Grand potential of free fermions on the stacked trellis lattice at T = 1

The infinite stacked trellis lattice has sites A and B in each cell (r₁,r₂,r₃). The bonds are A–A(1,0,0), A–A(0,0,1), A–B, A–B(−1,0,0), A–B(0,−1,0), B–B(1,0,0), B–B(0,0,1) and their translates, where a bare letter means cell 0. Spinless fermions hop with the one-particle matrix h, whose elements are −1 on every bond, with site energies 1 on A and −1 on B measured from the chemical potential. With Boltzmann's constant 1, bound W = −T ln 2 − Ω, where Ω is the grand potential per site.

Bounds are rounded outwards (lower ones down, upper ones up), and the gaps between them come from the printed numbers.

Over h's eigenvalues ε, Ω = ⟨ε⟩/2 − T⟨ln 2cosh(ε/2T)⟩. So W is the mean of g(x) = ln cosh((1/2)√x) over the spectrum of x = h². As a sum of T ln(1 + x/ν²) over Matsubara frequencies ν, g has derivatives of alternating sign. The largest absolute row sum of h is 8, so x ≤ 64.

Summing the squares in a row of hᵏ gives the diagonal of h²ᵏ.
At A, h²: 8×1² = 8; h⁴: 8² + 18×2² + 10×1² = 146; h⁶: 2×21² + 2×20² + 3×18² + 10² + 12×6² + 2×4² + 36×3² + 7×2² + 8×1² = 3578; h⁸: 146² + 4×68² + 2×64² + 10×60² + 2×40² + 2×37² + 4×30² + 2×28² + 5×16² + 30×12² + 21×8² + 20×6² + 38×4² + 4×2² + 8×1² = 103406.
At B, h²: 8×1² = 8; h⁴: 8² + 2×3² + 18×2² + 8×1² = 162; h⁶: 3×22² + 2×21² + 3×18² + 4×9² + 14×6² + 6×4² + 32×3² + 3×2² + 8×1² = 4538.

For k = 0, 1, …, the moments mₖ = ⟨xᵏ⟩ begin 1, 8, 154, 4058, 126078, 4357648, 162465334, 6404228006. The means of (64 − x)xᵏ begin 56, 358, 5798, 133634, 3711344, 116424138.

A Gauss, Radau or Lobatto rule replaces the spectrum by a few weighted nodes with the same moments up to order K, fixing none, one or both ends of x's range as nodes. The others are the roots of a polynomial that is orthogonal under the weight which vanishes at those ends. The rule integrates a Hermite interpolant of g, whose remainder has one sign, so rules with a node at 0 give lower bounds and the others upper bounds.
K = 1: Lobatto gives (7/8) g(0) + (1/8) g(64), so W ≥ 0.413.
   Gauss gives g(8), so W ≤ 0.779.
K = 2: Radau gives (45/77) g(0) + (32/77) g(77/4), so W ≥ 0.628.
   Radau gives 0.9721 g(179/28) + (45/1613) g(64) ≈ 0.62975 + 0.09227, so W ≤ 0.723.
K = 3: Lobatto gives 0.5296 g(0) + 0.4624 g(2899/179) + 0.007987 g(64) ≈ 0 + 0.618 + 0.026, so W ≥ 0.644.
   Gauss, from the roots of 5x² − 157x + 486, gives 0.81510 g(3.4816) + 0.18490 g(27.918) ≈ 0.31275 + 0.36126, so W ≤ 0.675.
K = 4: Radau, from the roots of 2187x² − 95923x + 737162, gives 0.4159 g(0) + 0.49255 g(9.9356) + 0.09156 g(33.92) ≈ 0 + 0.455 + 0.203, so W ≥ 0.658.
   Radau, from the roots of 49131x² − 1351955x + 3556042, gives 0.7710 g(2.946) + 0.2264 g(24.57) + 0.002592 g(64) ≈ 0.255 + 0.406 + 0.009, so W ≤ 0.670.
K = 5: Lobatto, from the roots of x² − 38.937x + 257.33, gives 0.38065 g(0) + 0.49513 g(8.437) + 0.12321 g(30.50) + 0.0010099 g(64) ≈ 0 + 0.4023 + 0.2553 + 0.0033, so W ≥ 0.6609.
   Gauss, from the roots of 306576x³ − 17847819x² + 241534787x − 427799578, gives 0.6730 g(2.079) + 0.28279 g(17.265) + 0.04421 g(38.87) ≈ 0.1616 + 0.3959 + 0.1073, so W ≤ 0.6648.

Gaps are relative to the last row's midpoint, W ≈ 0.663, and some odd K are skipped.
K | W ≥ | W ≤ | gap/W
6 | 0.6627 | 0.6641 | 0.21%
7 | 0.66293 | 0.66346 | 0.080%
8 | 0.66317 | 0.66338 | 0.032%
10 | 0.663244 | 0.663275 | 0.0047%
12 | 0.6632544 | 0.6632591 | 0.00071%
14 | 0.66325600 | 0.66325675 | 0.00011%
These rules and 14 exact moments took 0.2 s. The high-temperature series begins 1 − 77/96 + 2029/1440 − 357221/107520 ≈ −1.715, with growing terms from the second on. Over a range of T, K = 8 gives:
T | W ≥ | W ≤
4 | 0.238670 | 0.238671
2 | 0.428171 | 0.428172
1 | 0.66317 | 0.66338
1/2 | 0.8660 | 0.8721
1/4 | 0.991 | 1.020

The derivatives of ½√x tanh(√x/2T) and of √x alternate too. At K = 14, the first gives the energy −0.9981618 ≤ ⟨H − μN⟩ ≤ −0.9981523 per site, hence for the entropy s = (⟨H − μN⟩ − Ω)/T, 0.358241 ≤ s ≤ 0.358252. The second gives −1.177 ≤ Ω ≤ −1.148 at T = 0.